Building the Kantorovich potential of three electrons on 6 sites of a square lattice

A finite lattice model has three electrons, at most one per site. The sites are A (0,0), B (1,0), C (2,0), D (0,1), E (1,1), F (2,1):

  A B C
  D E F

The Coulomb pair energy 60/r is rounded to w = 60, 42, 30, 27 at squared distances r² = 1, 2, 4, 5. The mean occupations are ρ = A 0.3, B 0.4, C 0.5, D 0.5, E 0.6, F 0.7. A plan is a mixture of configurations (lists of occupied sites) with these means, and V is the least mean repulsion of any plan. No quantum state with these occupations has less.

The pair energies are
   B  C  D  E  F
A 60 30 60 42 27
B    60 42 60 42
C       27 42 60
D          60 30
E             60

Given any potential u on the sites, call a configuration's repulsion minus its sum of u its net energy. If c is the lowest of the 20 net energies, averaging gives V ≥ c + Σ u_i ρ_i. Start from the Hartree potential Σ_{j≠i} w_ij ρ_j, rounded: u = A 113, B 134, C 114, D 105, E 130, F 106. The lowest is ACE, with c = 114 − 113 − 114 − 130 = −243, so V ≥ −243 + 349.2 = 106.2.

If every lowest configuration has at most k electrons in a set S, but ρ(S) > k, raising u on S by δ gains δ(ρ(S) − k), until a fuller configuration ties. Each step scans many sets for an S with a large gain. It lists the configurations that are lowest, then one that ties with them soonest and its present net energy.
1. S = DEF has ρ = 1.8 but gets 1 from ACE. BDF has 2 there, at 114 − 134 − 105 − 106 = −231, so δ = 12. Now u = (113, 134, 114, 117, 142, 118), c = −255, V ≥ 115.8.
2. S = CF has ρ = 1.2 but gets 1 from ACE, BDF. CDF has 2 there, at 117 − 114 − 117 − 118 = −232, so δ = 23. Now u = (113, 134, 137, 117, 142, 141), c = −278, V ≥ 120.4.
3. S = BCEF has ρ = 2.2 but gets 2 from ACE, BDF, CDF. CEF has 3 there, at 162 − 137 − 142 − 141 = −258, so δ = 20. Now u = (113, 154, 157, 117, 162, 161), c = −318, V ≥ 124.4.
4. S = DE has ρ = 1.1 but gets 1 from ACE, BDF, CDF, CEF. CDE has 2 there, at 129 − 157 − 117 − 162 = −307, so δ = 11. Now u = (113, 154, 157, 128, 173, 161), c = −329, V ≥ 125.5.
5. S = ADEF has ρ = 2.1 but gets 2 from ACE, BDF, CDE, CDF, CEF. AEF has 3 there, at 129 − 113 − 173 − 161 = −318, so δ = 11. Now u = (124, 154, 157, 139, 184, 172), c = −351, V ≥ 126.6.

The lowest configurations can now be mixed into ρ, and such a plan attains the bound:
probability | configuration | repulsion | sum of u
0.4 | BDF | 42 + 42 + 30 = 114 | 465
0.2 | ACE | 30 + 42 + 42 = 114 | 465
0.2 | CEF | 42 + 60 + 60 = 162 | 513
0.1 | AEF | 42 + 27 + 60 = 129 | 480
0.1 | CDE | 27 + 42 + 60 = 129 | 480
Hence V = 0.4·114 + 0.2·114 + 0.2·162 + 0.1·129 + 0.1·129 = 126.6, which is 47.94 below the mean field, Σ_{i<j} w_ij ρ_i ρ_j = 174.54. Relative to that 47.94, the gap was 43% initially, 23% after step 1, 4.6% after step 3 and 2.3% after step 4.